Glauber dynamics of the Ising antiferromagnet in a field on the square lattice with diagonals

Every site of the square lattice with diagonals (each site has 4 axial bonds and 4 diagonal bonds) has a spin + or −. A configuration's weight has a factor 4/5 per axial bond with equal spins, 2/3 per diagonal bond with equal spins and 3 per +. At rate 1 each site is redrawn given the rest. Bound the generator's least nonzero decay rate Δ, for all large periodic systems whose sides are multiples of 6 cells.

All bounds and ranges are rounded outwards (lower limits down, upper ones up). The percentage width comes from the printed bounds.

Dobrushin's bound. A one-site difference between two coupled copies heals at rate 1. It spreads to a neighbour no faster than its influence, the total variation by which it changes that neighbour's law. So Δ ≥ 1 − Σ influence. Throughout, outside neighbours are treated as independent, even if shared or adjacent, which only adds cases. A site's law, as one neighbour (the partner) changes, with one row for each value of its odds:
other neighbours | odds +:− without the partner | P(+) if the partner is +, − | influence (decimals rounded up)
axial bond (largest only):
axial +++, diagonal +++− | 256:375 | 1024/2899, 64/139 | 0.1073
axial +++, diagonal ++−− | 192:125 | 768/1393, 48/73 | 0.1063
axial ++−, diagonal ++++ | 64:135 | 256/931, 16/43 | 0.0972
axial ++−, diagonal +++− | 16:15 | 64/139, 4/7 | 108/973
axial ++−, diagonal ++−− | 12:5 | 48/73, 3/4 | 27/292
axial +−−, diagonal ++++ | 20:27 | 16/43, 25/52 | 243/2236
axial +−−, diagonal +++− | 5:3 | 4/7, 25/37 | 27/259
axial −−−, diagonal ++++ | 125:108 | 25/52, 625/1057 | 0.1106
diagonal bond (largest only):
axial ++++, diagonal ++− | 512:625 | 1024/2899, 768/1393 | 0.1982
axial ++++, diagonal +−− | 1152:625 | 768/1393, 1728/2353 | 0.1831
axial +++−, diagonal +++ | 128:225 | 256/931, 64/139 | 0.1855
axial +++−, diagonal ++− | 32:25 | 64/139, 48/73 | 0.1972
axial ++−−, diagonal +++ | 8:9 | 16/43, 4/7 | 60/301
axial ++−−, diagonal ++− | 2:1 | 4/7, 3/4 | 5/28
axial +−−−, diagonal +++ | 25:18 | 25/52, 25/37 | 375/1924
axial −−−−, diagonal +++ | 625:288 | 625/1057, 625/817 | 0.1737
Here 1 − (4·108/973 + 4·60/301) is about −0.24, so it fails.

Pairs. Minus the generator is a sum H of projectors hₓ = 1 − (conditional average over site x), which commute unless adjacent, so H² ≥ H + Σ{h,h′} over bonds. Also {h,h′} ≥ −c(h + h′), with c the two sites' maximal correlation given the rest. The largest distinct values:
bond | their odds without each other | joint weights | c²
axial | 16:15, 16:15 | [[256,300], [300,225]] | 32400²/(556·525·556·525) = 11664/946729
diagonal | 8:9, 8:9 | [[64,108], [108,81]] | 6480²/(172·189·172·189) = 3600/90601
So the largest c on each bond equals the largest influence, and this gains nothing on Dobrushin.

Clusters. A semidefinite program shares the products in H² among the bonds and the connected sets of k sites, so that each set's Σb{h,h′} + Σah is ≥ 0 for every boundary. Then Δ ≥ 1 − Σa, summed over the sets that contain a site.
k | shapes | boundary cases | Δ ≥ (each a constant) | Δ ≥ (each a depends on the neighbours) | unknowns in the latter | seconds
2 | 2 | 420 | fails (≈ −0.24) | fails (≈ −0.088) | 80 | 0.3
3 | 4 | 15160 | 0.172 | 0.246 | 512 | 56
Without the positive products of non-neighbours, k = 3 gives 0.243.

Upper bound. Δ ≤ ⟨H²⟩/⟨H⟩ for any test function. Take Σεₓuₓ, with u = 1, −1 on +, − and ε having phases in multiples of π/3 whose differences have mean cosine 0 on axial bonds and −1 on diagonal bonds (averaging over the pattern's symmetric images gives every such bond that mean). With dₓ = hₓuₓ, the ratio is 1 + 2Σ_bonds Re(ε*ε′)⟨dd′⟩/Σ_sites |ε|²⟨d²⟩. Each average lies between its extremes over all boundary conditions of a surrounding patch:
patch | ⟨d²⟩ | ⟨dd′⟩ axial | ⟨dd′⟩ diagonal | Δ ≤
14 sites (0.07 s) | 0.568 to 0.909 | 0.0441 to 0.0914 | 0.093 to 0.17 | 0.591
20 sites (0.9 s) | 0.619 to 0.889 | 0.0485 to 0.0883 | 0.097 to 0.164 | 0.564
Per cell, the last is 1 + (−4·0.097)/(0.889). So 0.246 ≤ Δ ≤ 0.564, a width of 56% of the upper bound.